Nine strictly correlated electrons in a dome-shaped dot with a dome-shaped core

In the continuous plane, nine electrons have a density ρ that is the sum of a part ∝ (1 − r²/4)² for r < 2, holding 6, and a part ∝ (1 − r²/100)² for r < 10, holding 3. Pairs at distance d repel with w = 1/d. V is the least mean repulsion of any plan, a joint distribution of the 9 positions with density ρ.

Bounds on V are rounded outwards (lower ones down, upper ones up), and percentages come from the printed numbers unless stated otherwise.

A first bound uses only ∫r²ρ = 6·1 + 3·25 = 81. As Σ_{i<j} d² = 9Σ|r_i|² − |Σr_i|², the mean d² of the 36 pairs is at most (1/4)·81 = 20.25, and since w is falling and convex in d², V is at least 36 times w at that d²: V ≥ 8.0.

Upper bounds. The mean number N(r) within r is 1, 2, … at r = 0.480, 0.702, 0.895, 1.09, 1.30, 1.63, 3.56, 5.54. Cut ρ into 1800 thin annuli of equal weight, deal them into 200 equally likely configurations, optimize each one's angles and rotate it at random. Placing electrons at N(r) = t, 1 + t, 2 + t, … for 0 < t < 1 gives V ≤ 17.0513, the zigzag t, 2 − t, 2 + t, 4 − t, 4 + t, … gives 16.9650, and annealing the deal gives 16.9219 (7 s).

Lower bounds. Suppose w ≥ g = u(r) + u(r′) + Σ_{l≤L} K_l(r, r′) cos lθ at all radii and mutual angles θ, where each kernel K_l is positive semidefinite. Summed over all pairs and self-pairs, its term is a sum of squared multipole moments, which average at least those of ρ (zero for l > 0). So V ≥ 8∫ρu + ½∬ρρK₀ − ½Σ∫ρK_l(r, r). A semidefinite program finds g in 18 radial splines, and interval arithmetic checks it everywhere, lowering it slightly where needed. Gaps to the best plan are relative to its repulsion:
L | unknowns | V ≥ | gap | time | g at r = r′ = 1.2
0 | 171 | 13.2912 | 21% | 5 s | 0.417
1 | 342 | 16.1074 | 4.8% | 9 s | 0.581 + 0.216 cos θ
2 | 513 | 16.7685 | 0.91% | 10 s | 0.666 + 0.329 cos θ + 0.080 cos 2θ
3 | 684 | 16.8938 | 0.17% | 11 s | 0.712 + 0.400 cos θ + 0.127 cos 2θ + 0.030 cos 3θ
4 | 855 | 16.8951 | 0.16% | 12 s | 0.714 + 0.402 cos θ + 0.129 cos 2θ + 0.032 cos 3θ + 0.001 cos 4θ

So 16.8951 ≤ V ≤ 16.9219. What follows is uncertified. In the best plan, multipole fluctuations account for 3% of the unrounded gap (l = 0), 13% (l = 1), 5% (l = 2) and 3% (l = 3). The rest is any other l, w − g on the plan's pairs, and discretization.

The bound's derivative approximates the Kantorovich potential v = δV/δρ; a trap −v would balance the repulsion. The last three columns are averages over the best plan, for an electron at r and for the count within r:
r | N(r) | ρ | v − v(7.7) | r² × outward force | distance to nearest neighbour | count's variance
0.21 | 0.20 | 1.4 | 5.88 | 0.04 | 0.92 | 0.16
0.37 | 0.61 | 1.4 | 5.69 | 0.21 | 0.87 | 0.24
0.59 | 1.47 | 1.2 | 5.26 | 0.81 | 0.88 | 0.31
0.77 | 2.35 | 1.1 | 4.83 | 1.52 | 0.93 | 0.66
0.93 | 3.19 | 0.91 | 4.42 | 2.21 | 0.94 | 0.19
1.1 | 4.07 | 0.72 | 4.00 | 2.92 | 1.0 | 0.53
1.3 | 4.99 | 0.51 | 3.54 | 3.63 | 1.1 | 0.52
1.5 | 5.70 | 0.30 | 3.13 | 4.28 | 1.2 | 0.21
2.8 | 6.65 | 0.024 | 1.51 | 6.00 | 2.2 | 0.23
4.6 | 7.53 | 0.018 | 0.627 | 6.86 | 3.7 | 0.28
6.4 | 8.38 | 0.010 | 0.195 | 7.30 | 5.4 | 0.24
7.7 | 8.80 | 0.0047 | 0 | 7.46 | 6.6 | 0.16

How closely the rounded series for g follow w at r = r′ = 1.2:
θ | w | L = 1 | L = 2 | L = 4
15° | 3.192 | 0.790 | 1.053 | 1.237
30° | 1.610 | 0.768 | 0.991 | 1.126
45° | 1.089 | 0.734 | 0.899 | 0.975
60° | 0.833 | 0.689 | 0.791 | 0.818
75° | 0.684 | 0.637 | 0.682 | 0.684
90° | 0.589 | 0.581 | 0.586 | 0.586
105° | 0.525 | 0.525 | 0.512 | 0.521
120° | 0.481 | 0.473 | 0.462 | 0.480
150° | 0.431 | 0.394 | 0.421 | 0.430
180° | 0.417 | 0.365 | 0.417 | 0.410

Each program's dual is a relaxed pair distribution. In any plan 9 + 2⟨Σ_{i<j} cos lθ⟩ is a mean square, but these distributions need to keep it nonnegative only for l ≤ L:
l | L = 1 | L = 2 | L = 4 | plan
1 | 0.1 | 0.3 | 0.4 | 0.3
2 | −53 | 1.4 | 0.7 | 0.6
3 | 27 | −34 | 6 | 6
4 | 56 | 38 | 4 | 6
5 | −11 | −0.1 | 21 | 21
6 | −22 | 33 | 10 | 11

Some of the plan's configurations, as radii and angles from the outermost, with their repulsion before rounding:
5.5 at 0°, 4.2 at 132°, 3.4 at 242°, 1.2 at 47°, 1.1 at 334°, 0.94 at 118°, 0.86 at 190°, 0.83 at 263°, 0.15 at 31°: repulsion 16.9
6.6 at 0°, 4.5 at 149°, 2.6 at 252°, 1.4 at 59°, 1.1 at 346°, 0.97 at 130°, 0.79 at 200°, 0.70 at 278°, 0.26 at 51°: repulsion 16.9
7.3 at 0°, 4.9 at 171°, 2.1 at 264°, 1.5 at 76°, 1.2 at 4°, 1.0 at 146°, 0.71 at 215°, 0.63 at 300°, 0.34 at 71°: repulsion 17.0
6.4 at 0°, 5.7 at 162°, 1.7 at 83°, 1.5 at 284°, 1.3 at 209°, 1.1 at 351°, 0.75 at 147°, 0.49 at 56°, 0.40 at 263°: repulsion 17.1
8.7 at 0°, 3.4 at 131°, 2.7 at 245°, 1.5 at 53°, 1.3 at 321°, 0.99 at 185°, 0.63 at 115°, 0.57 at 256°, 0.45 at 10°: repulsion 16.8